Periodic minorants for the fluxonium potential 2φ² + 4 cos φ + 0.4 cos 2φ

A Josephson junction shunted by an inductor, at half a flux quantum, has H = 4n² + V in units of its charging energy, with V = 2φ² + 4 cos φ + 0.4 cos 2φ. Here n = −i d/dφ, and φ runs over the whole line. Bound the two lowest levels, E₀ and E₁.

Bounds, including those on π² and E₁ − E₀, are rounded outwards (lower ones down, upper ones up). Gaps come from the printed numbers.

Replacing the cosines by −4.4 leaves an oscillator of frequency √32, so E₀ ≥ −1.58 and E₁ ≥ 4.08. To do better, take a whole number M, put z = cos(φ/M), and keep the first J of the positive terms in φ² = M²[2(1 − z) + (1/3)(1 − z)² + (4/45)(1 − z)³ + …], for |φ| ≤ πM. Neumann cuts at ±πM only lower the levels, so in each parity the lesser of the inner level and the least V outside is a lower bound. With M = 2, V > 74 outside, as π² > 9.8, and J = 1 gives V ≥ 3.2z⁴ + 4.8z² − 16z + 12.4 inside. The inner problem's lowest even and odd states ψ have the sign of a factor G, so μₜ = ∫zᵗGψ dφ are moments of a positive measure (Handy and Bessis). Write (H − E)Gh(z) = GR, with primes for d/dz. Then ∫GRψ dφ = 0 is their recursion.
For E₀, with G = 1 and μ₀ = 1:
  R = (z² − 1)h″ + zh′ + (3.2z⁴ + 4.8z² − 16z + 12.4 − E)h
  3.2μₜ₊₄ + 4.8μₜ₊₂ − 16μₜ₊₁ + [0.2(5t² + 62) − E]μₜ − t(t − 1)μₜ₋₂ = 0
  μ₄ = (−62 + 5E + 80μ₁ − 24μ₂)/16
  μ₅ = (−67μ₁ + 5Eμ₁ + 80μ₂ − 24μ₃)/16
  μ₆ = (206 − 15E − 240μ₁ − 92μ₂ + 10Eμ₂ + 160μ₃)/32
At E = 5.1,
  h = −z⁴ + 0.5z³ + 2z² + 0.8z + 0.63
  h′ = −4z³ + 1.5z² + 4z + 0.8
  h″ = −12z² + 3z + 4
  R = −3.2z⁸ + 1.6z⁷ + 1.6z⁶ + 20.96z⁵ − 19.684z⁴ − 20.01z³ + 24.824z² − 6.44z + 0.599
R is positive for −1 < z < 1, with minimum 0.021 at z ≈ 0.888. As h > 0 too, the local energy E + R/h exceeds E, and E₀ > 5.1 (Barta).
For E₁, with G = sin(φ/4) and μ₀ = 1:
  R = (z² − 1)h″ + (2z + 1)h′ + (3.2z⁴ + 4.8z² − 16z + 12.65 − E)h
  3.2μₜ₊₄ + 4.8μₜ₊₂ − 16μₜ₊₁ + [0.05(20t² + 20t + 253) − E]μₜ + tμₜ₋₁ − t(t − 1)μₜ₋₂ = 0
  μ₄ = (−253 + 20E + 320μ₁ − 96μ₂)/64
  μ₅ = (−20 − 293μ₁ + 20Eμ₁ + 320μ₂ − 96μ₃)/64
  μ₆ = (839 − 60E − 1040μ₁ − 458μ₂ + 40Eμ₂ + 640μ₃)/128
At E = 8.195,
  h = −z⁶ − 1.8z⁵ + 0.1z⁴ + 4.58z³ + 8.74z² + 7.23z + 2.322
  h′ = −6z⁵ − 9z⁴ + 0.4z³ + 13.74z² + 17.48z + 7.23
  h″ = −30z⁴ − 36z³ + 1.2z² + 27.48z + 17.48
  R = −3.2z¹⁰ − 5.76z⁹ − 4.48z⁸ + 22.016z⁷ + 10.793z⁶ − 24.499z⁵ − 0.4521z⁴ + 6.6279z³ − 0.6177z² − 0.48235z + 0.09451
R is positive for −1 < z < 1, with minimum 0.0019 at z ≈ 0.681. Also h > 0, so E₁ > 8.195.

The table has the best bounds found for other M and J too, each with an exactly checked h. Diagonalization guides the choice of M, E and the highest moment, and the times leave out the lower orders run first. The gap is from E₀'s lower bound to its best upper bound, which is given below, relative to E₁ − E₀ ≈ 3.34.

M | J | highest moment in either parity | E₀ ≥ | E₁ ≥ | gap | seconds
2 | 1 | 12 | 5.25 | 8.20 | 0.051 | 0.2
2 | 2 | 16 | 5.399 | 8.674 | 0.0069 | 0.3
3 | 1 | 20 | 5.351 | 8.52 | 0.021 | 0.4
3 | 3 | 24 | 5.42147 | 8.7641 | 1.5×10⁻⁴ | 0.6
4 | 4 | 32 | 5.4219471 | 8.766473 | 2.2×10⁻⁶ | 2
5 | 8 | 40 | 5.42195411 | 8.7665141061 | 1.2×10⁻⁷ | 3

For M = 3 and J = 3 the potential is 12.8z⁶ − 19.2z⁴ + 14.4z³ + 18z² − 64.8z + 43.2. Moments up to z⁸, z¹², z¹⁶, z²⁰ and z²⁴ give E₀ ≥ 4.92, 5.390, 5.4207, 5.42145 and 5.42147.

From above, a Gaussian of variance v, and φ times it, have the energies
  1/v + 2v + 4 exp(−0.5v) + 0.4 exp(−2v)
  3/v + 6v + 4(1 − v) exp(−0.5v) + 0.4(1 − 4v) exp(−2v)

oscillator states of each parity | v | E₀ ≤ | E₁ ≤
1 | 1 | 5.481 | 8.838
4 | 0.7 | 5.421974 | 8.766529
12 | 0.5 | 5.42195451 | 8.7665141114
45 | 0.3 | 5.42195451 | 8.7665141118

So the best bounds put the transition energy E₁ − E₀ in [3.344559596, 3.344560002].